Sums of squares for a spin-½ chain with XXZ and XYY terms

Each site n ∈ ℤ has a spin ½, with Pauli matrices Xₙ, Yₙ, Zₙ, and

H = Σₙ [XₙXₙ₊₁Zₙ₊₂ − 2 XₙYₙ₊₁Yₙ₊₂].

Bound the ground-state energy per site, e, by writing H as a constant plus squares.

Bounds are rounded outwards (lower ones down, upper ones up), but values after ≈ are rounded to the nearest. Gaps come from the printed numbers, unless stated otherwise.

Term by term, e ≥ −3. Anticommuting terms do better, with a term shared among its translates where that helps: ((1/3)X₁X₂Z₃ + (1/3)X₂X₃Z₄ + (1/3)X₃X₄Z₅)² = 1/3 and (−(2/3)X₁Y₂Y₃ − (2/3)X₂Y₃Y₄ − (2/3)X₃Y₄Y₅)² = 4/3, so e ≥ −√(1/3) − √(4/3) ≥ −1.733.

A square A†A has a nonnegative mean, and a Pauli string's lies in [−1, 1]. Write ≃ for equality once summed over translates.
A = 8 + 3X₁X₂Z₃ − 2X₁Y₂Y₃ + X₂X₃Z₄ − 4X₂Y₃Y₄ − 5X₃Y₄Y₅ has A†A = 119 − 12Z₂X₃ − 8Z₃X₄ + 48X₁X₂Z₃ − 32X₁Y₂Y₃ + 16X₂X₃Z₄ − 64X₂Y₃Y₄ − 80X₃Y₄Y₅ + 4X₁Z₂Z₃Z₄ ≃ 119 − 20Z₁X₂ + 64X₁X₂Z₃ − 176X₁Y₂Y₃ + 4X₁Z₂Z₃Z₄.
B = 2 + Z₁X₂ + Z₂X₃ + X₁X₂Z₃ has B†B = 7 + 4Z₁X₂ + 4Z₂X₃ + 4X₁X₂Z₃ + 2X₁Y₂Y₃ ≃ 7 + 8Z₁X₂ + 4X₁X₂Z₃ + 2X₁Y₂Y₃.
C = 2 + 2X₁X₂Z₃ + X₁Y₂Y₃ + 2X₂X₃Z₄ + X₂Y₃Y₄ + 2X₃X₄Z₅ has C†C = 18 + 4Z₂X₃ + 4Z₃X₄ + 8X₁X₂Z₃ + 4X₁Y₂Y₃ + 8X₂X₃Z₄ + 4X₂Y₃Y₄ + 8X₃X₄Z₅ − 4X₁Z₂Z₃Z₄ − 4X₂Z₃Z₄Z₅ ≃ 18 + 8Z₁X₂ + 24X₁X₂Z₃ + 8X₁Y₂Y₃ − 8X₁Z₂Z₃Z₄.
The summand of H is then ≃ (1/84) A†A + (1/42) B†B + (1/168) C†C − 71/42, so e ≥ −71/42 ≈ −1.6905.

Matrix-product states of bond dimension χ give e ≤ −1.301 (χ = 2), −1.378 (χ = 4), −1.409 (χ = 8), −1.415 (χ = 16) and −1.416 (χ = 32). From its unrounded means, the best has ⟨A†A⟩ = 16.8, ⟨B†B⟩ = 1.97 and ⟨C†C⟩ = 4.5. With their weights these contribute 0.200 + 0.047 + 0.027 = 0.274, which up to rounding is its excess over −71/42. The best product state found has −0.795, which puts the correlation energy at about 0.621. Gaps to −1.416 below are fractions of that.

A semidefinite program finds the best squares built from all strings, of limited length, in a window of sites, with leftover terms of H bounded by their size:

most factors | most sites spanned | window | strings | e ≥ | gap | time
1 | 1 | 4 | 13 | −3 | 255% | 0.01 s
1 | 1 | 12 | 37 | −3 | 255% | 0.02 s
2 | 2 | 4 | 40 | −2.019 | 97% | 0.03 s
2 | 2 | 10 | 112 | −1.833 | 67% | 0.4 s
2 | 3 | 6 | 100 | −1.707 | 47% | 0.2 s
3 | 3 | 4 | 112 | −2.00001 | 94% | 0.2 s
3 | 3 | 6 | 208 | −1.610 | 31% | 2 s
2 | 3 | 10 | 184 | −1.660 | 39% | 3 s

So −1.610 ≤ e ≤ −1.416. The lower bound comes from the row (3, 3, 6), by a separate certificate that is not printed. The row (2, 3, 6) falls from −1.707 to −1.809 when the squares may not use Yₙ anywhere, −1.807 without XₙYₙ₊₁, −1.804 without XₙZₙ₊₁, −1.783 without Xₙ, −1.751 without XₙYₙ₊₂ and −1.722 without YₙZₙ₊₁. Dropping XₙXₙ₊₁ or Zₙ alone widens its unrounded gap by under 2%. Other strings, which it uses no more than these, were not tested.

uncertified mean | best row's optimum | trial state
XₙXₙ₊₁Zₙ₊₂ | −0.518 | −0.450
XₙYₙ₊₁Yₙ₊₂ | 0.546 | 0.483
ZₙXₙ₊₁ | −0.574 | −0.524
XₙZₙ₊₁Zₙ₊₂Zₙ₊₃ | 0.354 | 0.293